17 free fermions in a polyomino of 15 squares

· · A · ·
B C D E ·
F G H I J
K L M N O

A to O are unit squares. Spinless fermions fill the lowest 17 levels λₙ of the continuum −∇² in their union, which has hard walls. Bound each level and the total energy. Do these levels obey Pólya's conjecture?

Bounds are rounded outwards (lower ones down, upper ones up), and the levels' ratios to Pólya's bound are rounded down. Gaps and percentages come from the printed bounds.

With area 15, the Li–Yau bound on the sum is 2π×17²/15 ≥ 121.0. Cutting the region into rectangles, and freeing each side that isn't entirely wall, lowers every level. A rectangle's levels are π² times the sum of (half-waves/length)² along x and y:

piece | size | hard on | levels/π²
A | 1×1 | left, right, top | 1 + (1/2)² = 5/4; too high: 1 + (3/2)² = 13/4
BCDEFGHIKLMN | 4×3 | left, bottom | (1/8)² + (1/6)² = 25/576; (3/8)² + (1/6)² = 97/576; (1/8)² + (1/2)² = 17/64; (3/8)² + (1/2)² = 25/64; (5/8)² + (1/6)² = 241/576; (5/8)² + (1/2)² = 41/64; (1/8)² + (5/6)² = 409/576; (7/8)² + (1/6)² = 457/576; (3/8)² + (5/6)² = 481/576; (7/8)² + (1/2)² = 65/64; (5/8)² + (5/6)² = 625/576; (9/8)² + (1/6)² = 745/576; (1/8)² + (7/6)² = 793/576; (7/8)² + (5/6)² = 841/576; too high: (3/8)² + (7/6)² = 865/576
JO | 1×2 | right, bottom, top | (1/2)² + (1/2)² = 1/2; (1/2)² + 1 = 5/4; too high: (1/2)² + (3/2)² = 5/2

Hard partitions raise every level:

piece | size | levels/π²
A | 1×1 | 1 + 1 = 2; too high: 1 + 2² = 5
BCDEFGHIKLMN | 4×3 | (1/4)² + (1/3)² = 25/144; (1/2)² + (1/3)² = 13/36; (1/4)² + (2/3)² = 73/144; (3/4)² + (1/3)² = 97/144; (1/2)² + (2/3)² = 25/36; (3/4)² + (2/3)² = 145/144; (1/4)² + 1 = 17/16; 1 + (1/3)² = 10/9; (1/2)² + 1 = 5/4; 1 + (2/3)² = 13/9; (3/4)² + 1 = 25/16; (5/4)² + (1/3)² = 241/144; (1/4)² + (4/3)² = 265/144; 1 + 1 = 2; too high: (5/4)² + (2/3)² = 289/144
JO | 1×2 | 1 + (1/2)² = 5/4; 1 + 1 = 2; too high: 1 + (3/2)² = 13/4

Crouzeix–Raviart levels μₙ on triangles of diameter at most h give 1/λₙ ≤ 1/μₙ + (0.1893h)² (Liu). This proves λ₂₀ ≥ 20.9, which lets the Lehmann–Goerisch method turn 19 piecewise polynomial Ritz functions into lower bounds. Level by level, there are four lower bounds and two upper ones:

n | ≥ cut | ≥ enclosing 5×4 box | ≥ Liu | ≥ Lehmann | ≤ Ritz | ≤ partitioned
1 | 0.42 | 1.01 | 1.55 | 1.55993 | 1.55994 | 1.72
2 | 1.66 | 2.19 | 3.03 | 3.05088 | 3.05089 | 3.57
3 | 2.62 | 2.86 | 4.46 | 4.49951 | 4.49953 | 5.01
4 | 3.85 | 4.04 | 5.17 | 5.20529 | 5.20530 | 6.65
5 | 4.12 | 4.16 | 6.55 | 6.61147 | 6.61149 | 6.86
6 | 4.93 | 5.94 | 7.52 | 7.58236 | 7.58238 | 9.94
7 | 6.32 | 6.02 | 8.98 | 9.10330 | 9.10336 | 10.49
8 | 7.00 | 6.93 | 9.86 | 9.97334 | 9.97337 | 10.97
9 | 7.83 | 7.13 | 10.90 | 11.00874 | 11.00879 | 12.34
10 | 8.24 | 8.78 | 11.58 | 11.70421 | 11.70427 | 12.34
11 | 10.02 | 9.10 | 12.45 | 12.62546 | 12.62555 | 14.26
12 | 10.70 | 10.26 | 13.39 | 13.56553 | 13.56562 | 15.43
13 | 12.33 | 10.48 | 14.92 | 15.13620 | 15.13641 | 16.52
14 | 12.33 | 11.44 | 15.49 | 15.72015 | 15.72042 | 18.17
15 | 12.76 | 11.86 | 15.97 | 16.21329 | 16.21358 | 19.74
16 | 13.58 | 12.33 | 18.11 | 18.36683 | 18.36840 | 19.74
17 | 14.41 | 13.42 | 18.61 | 18.94828 | 18.95016 | 19.74

Below, bracketing sums the cut and partitioned columns, and the finer Liu row and the last row sum theirs. The other rows are separate runs. Rows with a polynomial degree use Lehmann–Goerisch and Ritz, on meshes that are plain or graded towards the re-entrant corners. Liu's totals are compared with the last upper bound.

method | size | total ≥ | total ≤ | gap/upper | time
bracketing | 3 and 3 pieces | 133 | 204 | 35% | –
Liu, h = 0.50 | 342 edges | 151.5 | – | 16% | 80 ms
Liu, h = 0.13 | 5688 edges | 178.5 | – | 1.3% | 1.1 s
degree 2 | 103 functions | no bound, as Ritz value 19 is 23.44 | 191.1 | – | 10 ms
degree 3 | 244 functions | 176.0 | 181.8 | 3.2% | 40 ms
degree 3, graded | 550 functions | 178.2 | 181.4 | 1.8% | 70 ms
degree 5, graded | 2446 functions | 180.8747 | 180.8795 | 0.0027% | 0.3 s

Pólya's λₙ ≥ 4πn/15 holds for all 17: in order, the levels are at least 1.86, 1.82, 1.79, 1.55, 1.57, 1.50, 1.55, 1.48, 1.46, 1.39, 1.37, 1.34, 1.38, 1.34, 1.29, 1.37, 1.33 times as high. Summed, it would give 128.1, or 71% of the last upper bound.